The quadrupole polarizability of a well with a hard wall, in three dimensions

One particle moves in the 3D continuum with H = −½∇² + V and V = −3/(1 − r²) for r < 1, with a hard wall at r = 1. The positive function ψ = 1 − r² solves Hψ = Eψ with E = 0, and so is the ground state. For W = r² P₂(cos θ), bound α = 2⟨Wψ|(H − E)⁻¹|Wψ⟩/⟨ψ|ψ⟩ from both sides, using only averages in ψ. Bounds are rounded outwards. Widths are taken from the printed bounds; other table entries, intermediate steps and diagnostics use unrounded values.

As an exception, percentages come from the printed numbers.

The density ψ² has ⟨r²⟩ = 1/3, ⟨r⁴⟩ = 5/33 and ⟨r⁶⟩ = 35/429. With u = rψ′/ψ, ⟨u²r²⟩ = 35/6, ⟨u²r⁴⟩ = 105/22 and ⟨u²r⁶⟩ = 105/26, and by parts ⟨2urᵏ⟩ = −(k + 3)⟨rᵏ⟩. The angular factor Y = P₂(cos θ) has mean square 1/5, and −r²∇²Y = 6Y.

For a trial response Fψ, the energy above E is ½⟨|∇F|²⟩, so Hylleraas's principle reads α ≥ ⟨4FW − |∇F|²⟩. With F = f(r)Y this is (1/5)⟨4fr² − f′² − 6f²/r²⟩. The best multiple of r² gives Kirkwood's α ≥ (1/5)×(10/33)²/(10/3) = 2/363 ≈ 0.005509. Adding r⁴ gives the matrix [10/3, 70/33; 70/33, 70/39] and source v = (10/33, 70/429), so f = 2r²/15 − r⁴/15 and α ≥ (1/5)×(38/1287) = 38/6435 ≈ 0.0059052.

From above, take any flow J that carries the induced charge, −∇·(ψ²J) = 2ψ²W. Then ⟨4FW − |∇F|²⟩ = ⟨|J|² − |J − ∇F|²⟩, so α ≤ ⟨|J|²⟩ (Thomson's principle), with no need for a gap. For J = aY r̂ + br∇Y, any a(r) fixes 6b = 2r³ + ra′ + (2 + 2u)a, and α ≤ (1/5)⟨a² + 6b²⟩. A purely angular flow gives α ≤ (2/15)⟨r⁶⟩ = 14/1287 ≈ 0.01088. For a = cr, the bound is (1/30)[140/429 − 2×(40/33)c + Bc²], with B = 4×(35/6) − 15×(1/3) = 55/3. At c = 8/121 it is α ≤ 142/17303 ≈ 0.008207. Two terms have B = [55/3, 455/33; 455/33, 4865/429] and the source 4v, so a = 4r/15 − 4r³/15 and α ≤ 38/6435 ≈ 0.0059053.

With n terms on each side (powers 2, 4, 6, 8, … in f, and one lower in a):
n | ms | α ≥ | α ≤ | width/α
1 | 0.4 | 0.00550 | 0.00821 | 46%
2 | 0.7 | 38/6435 | 38/6435 | 0

The bounds meet, so J = ∇F and α is exact. Kirkwood's value, 2/363, is 6.7% too low. Read backwards with the last row, Unsöld's α ≤ 2⟨W²⟩/Δ limits the gap Δ from E to this channel's spectrum to at most 10.27.